Bosons with frustrated hopping on the face-centred cubic lattice at filling 1/2

Each site of the infinite face-centred cubic lattice holds any number of bosons, n = b†b. A site has 12 neighbours.
H = Σ_⟨ij⟩ K_ij + Σ u_i, with K_ij = b_i†b_j + h.c. and u = 10n(n − 1).
Bound e, the lowest energy per site at mean density ⟨n⟩ = 1/2.

Bounds and percentage ranges are rounded outwards (lower ends down, upper ends up). Gaps and other percentages come from the printed numbers.

Anderson's bound writes H as a sum of overlapping cluster Hamiltonians h, each at least its lowest level. A chemical potential handles the density: replacing u by v = u + 4n shifts e by 2. Each h conserves N = Σ n, so small N can be diagonalized (levels at or near the minimum are rounded down, to certified floors). For the tail of large N, h is bounded by a sum of one-site floors, since ±K_ij ≤ n_i + n_j.
A bond has h = K₁₂ + (1/12)(v₁ + v₂). On |0, 2⟩, |1, 1⟩, |2, 0⟩ it is [7/3, √2, 0; √2, 2/3, √2; 0, √2, 7/3]. For N = 0…2 the lowest levels are 0, −0.6667, −0.6667. For whole n the floor is (5/6)n² − 1.5n ≥ n − 5/3 on each end, so h ≥ N − 10/3, which is at least −0.3334 from N = 3 on. So e ≥ −2 + 6 × (−0.6667) ≥ −6.001.

Trial states bound e from above. The best Gutzwiller product of one-site states that was found has probabilities P(0), P(1), … ≈ 0.510, 0.480, 0.010, <0.001, … with |⟨b⟩| = 0.59; its phases are optimized over a 2-site cell. From its unrounded amplitudes, on-site energy 0.202 and hopping −1.41 give e ≤ −1.208. Products of clusters of 2 sites, holding 1/12 of the bonds, give −1.226. Those of 3 and 1 sites, holding 1/8 of the bonds, give −1.230. Those of 4 sites, holding 1/4 of the bonds, give −1.248.

In the table, a cluster's bonds first have equal weights within a class, each with its share of its ends. Then each u, n and bond gets its own weight. The chemical potential is optimized for every entry. Sectors up to the listed N are certified one by one. A 4-clique is four mutually bonded sites, and also counts as two triangles on one bond. Gaps from the reweighted bounds to −1.248 are relative to T = 1.44, the size of the hopping energy in the cluster product.
clusters | sites | N ≤ | states in the largest sector | e ≥ (equal) | e ≥ (reweighted) | gap | seconds
bonds | 2 | 24 | 25 | −6.001 | −6.001 | 330% | 0.1
pairs of adjacent bonds | 3 | 5 | 21 | −5.255 | −5.254 | 278% | 0.1
triangles | 3 | 5 | 21 | −2.421 | −2.421 | 81% | 0.2
4-cliques | 4 | 6 | 84 | −2.001 | −2.001 | 52% | 0.08
two triangles on one bond | 4, 4, 4 | 8 | 165 | −2.781 | −2.001 | 52% | 2

At the optimum the 4-site cluster has N = 2, and P(n) ≈ 0.500, 0.500, <0.001, …, against 0.510, 0.481, 0.009, <0.001, … in the cluster product. Thus −2.001 ≤ e ≤ −1.248, and the Gutzwiller bound is too high by 2.7% to 56% of T.

With the hopping scaled by s, using reweighted 4-cliques:
s | e ≥ | Gutzwiller e ≤ | its largest |⟨b⟩|
1/4 | −0.501 | −0.262 | 0.53
1/2 | −1.001 | −0.551 | 0.55
3/4 | −1.501 | −0.867 | 0.57
5/4 | −2.501 | −1.571 | 0.61
3/2 | −3.001 | −1.954 | 0.63
2 | −4.001 | −2.766 | 0.65
As e is concave in s, the true hopping energy at s = 1 is at least (−4.001 + 1.248)/1 = −2.753 and at most (−1.248 + 0.501)/0.75 = −0.996.